Temple's bound for an excited level of Li₃H₄¹²⁺ as a piece of the face-centred cubic lattice

Nuclei 1–7, of charges 1, 3, 1, 3, 3, 1, 1, are fixed at (0,0,0), (0,1,1), (0,2,0), (1,0,1), (1,1,2), (2,0,2) and (2,2,2), in units of 1/√2. An electron in ℝ³, at distances r₁, …, r₇ from them, has H = −½Δ − 1/r₁ − 3/r₂ − 1/r₃ − 3/r₄ − 3/r₅ − 1/r₆ − 1/r₇ in atomic units. We enclose the lowest level E that transforms like x+z under Cs, about the centroid, from a trial function's mean ⟨H⟩ and variance σ².

Bounds are rounded outwards (lower ones down, upper ones up), and gaps come from the printed numbers. Each basis's ⟨H⟩ and Eckart's numerator are rounded up, and ρ and Eckart's denominator down.

The point group Cs makes the sites within {1,6}, {2,5} and {3,7} equivalent. The distances, which the sums use unrounded, are
site | to 1 | to 2 | to 3 | to 4 | to 5 | to 6 | to 7 | others' charge/distance, summed
1 | 0 | 1 | 1.41 | 1 | 1.73 | 2 | 2.45 | 9.35
2 | 1 | 0 | 1 | 1 | 1 | 1.73 | 1.73 | 9.15
3 | 1.41 | 1 | 0 | 1.73 | 1.73 | 2.45 | 2 | 8.08
4 | 1 | 1 | 1.73 | 0 | 1 | 1 | 1.73 | 9.15

All trial functions below have E's symmetry. If ρ is at most the next level of that symmetry, then ⟨(H−E)(H−ρ)⟩ ≥ 0, so E ≥ ⟨H⟩ − σ²/(ρ − ⟨H⟩) once ⟨H⟩ < ρ. Birman–Schwinger with N Sturmian shells on each of the 7 sites and a bounded tail certifies these floors under the first three such levels:
N | lowest | second | third | time
2 | −20.0 | −13.2 | −12.7 | 20 ms
4 | −13.7 | −9.10 | −7.94 | 30 ms
6 | −12.9 | −8.50 | −7.47 | 0.1 s
8 | −12.7 | −8.40 | −7.40 | 0.4 s
10 | −12.58 | −8.364 | −7.383 | 2.1 s
So take ρ = −8.37.

As a first trial function u, add up
4e^(−1.2rᵢ²) + 10e^(−6rᵢ²) + 6e^(−40rᵢ²) for i = 2, and its negative for i = 5.
With T = −½Δ and V = T − H, normalized u has ⟨T⟩ = 6.56, ⟨V⟩ = 18.80, ‖Tu‖² = 118.8, 2⟨Tu,Vu⟩ = 397.8 and ⟨V²⟩ = 452.9. So ⟨H⟩ is in [−12.25, −12.24] and σ² = ‖Hu‖² − ⟨H⟩² ≈ 118.8 − 397.8 + 452.9 − 150.0, from unrounded integrals, is at most 24.0, which gives E ≥ −12.25 − 24.0/3.87 ≥ −18.5.

Now give each site Gaussians with exponents 0.12×2.5ʲ, j = 0–32 for s, 0–16 for p, 0–7 for d and 2–5 for f, and keep their combinations of that symmetry; the interval integrals take 25 s. Temple uses the Ritz vector, and Lehmann's bound is Temple's maximized over the basis, which grows in j or in angular momentum, whichever gives the smaller σ². The split is the percentage of σ² within 0.03 of a site, from 0.03 to 0.3, and beyond 0.3 (uncertified).
basis | size | ⟨H⟩ | σ² ≤ | split | Temple | Lehmann | its gap/(−E)
s, j≤4 | 15 | −11.99 | 31.1 | 35/54/11 | −20.6 | −16.7 | 38%
s, j≤7 | 24 | −12.37 | 18.6 | 81/14/5 | −17.1 | −15.2 | 23%
s, j≤11 | 36 | −12.387 | 4.36 | 77/4/19 | −13.48 | −13.34 | 7.6%
s, j≤16 | 51 | −12.387 | 1.33 | 27/11/62 | −12.72 | −12.67 | 2.3%
sp, j≤16 | 221 | −12.4972 | 0.462 | 73/5/22 | −12.610 | −12.597 | 0.80%
sp, j≤21 | 236 | −12.4972 | 0.164 | 24/14/62 | −12.537 | −12.528 | 0.25%
spd, j≤21 | 372 | −12.50205 | 0.0434 | 82/4/14 | −12.5126 | −12.5115 | 0.076%
spd, j≤26 | 387 | −12.50205 | 0.0122 | 35/14/51 | −12.5051 | −12.5044 | 0.019%
spdf, j≤26 | 483 | −12.502197 | 0.00402 | 87/2/11 | −12.50317 | −12.50314 | 0.0075%
spdf, j≤32 | 501 | −12.502197 | 0.000788 | 32/13/55 | −12.50239 | −12.50237 | 0.0014%
In the last row Temple's bound is 0.000788/4.13 ≈ 0.00019 under ⟨H⟩, and beats the Sturmian floor −12.58.

Raising the top exponent from 2.7×10⁹ to 6.5×10¹¹ divides σ² by 5.1 and lifts Temple's bound by 0.00078, while the unrounded ⟨H⟩ moves by less than 10⁻⁹. A missing cusp costs variance in proportion to (charge × ψ)² at the site. The best ψ has |ψ| = 0.22 at {1,6}, |ψ| = 2.4 at {2,5}, |ψ| = 0.13 at {3,7} and |ψ| < 0.0001 at {4}, which, counting every site, predicts shares of <1%, 100%, <1% and <1%; within 0.03 of the sites, the row spdf, j≤26 has <1%, 100%, <1% and <1%. In the row s, j≤4, Lehmann's vector cuts Temple's error, measured from −12.502197, 1.9-fold although only 64% of it is the wanted state; 13% is the last row's second Ritz state, at −8.33.

Leaving out some of the 501 functions moves the two unrounded bounds as follows:
left out | ⟨H⟩ rises by | Lehmann falls by
j>11 | 4.3×10⁻⁵ | 0.19
exponents up to 0.3 | 3.0×10⁻⁷ | 1.9×10⁻⁶
p | 0.0056 | 0.017
d | 0.0026 | 0.010
f | 0.00014 | 0.0012
those on {1,6} | 0.0015 | 0.0030
those on {2,5} | 0.83 | 0.76
those on {3,7} | 0.00058 | 0.0054
those on {4} | 0.0016 | 0.0050

The second level's floor from N = 2, −13.2, is under E itself and can't serve as ρ. With ρ = −9.1 from N = 4, Temple's last gap would be 0.00023 in place of 0.00019. Lehmann's method with two levels under ρ = −7.39 gives E ≥ −12.50233. Its floor for the second level of this symmetry, with the second Ritz value, puts that level in [−8.33529, −8.33469], which is [4.16690, 4.16764] above E. By Eckart's inequality, at most (⟨H⟩ − E)/(ρ − E) ≤ 0.00014/4.13 ≤ 3.4×10⁻⁵ of the last Ritz vector's squared norm lies outside the true state. Altogether −12.50233 ≤ E ≤ −12.502197.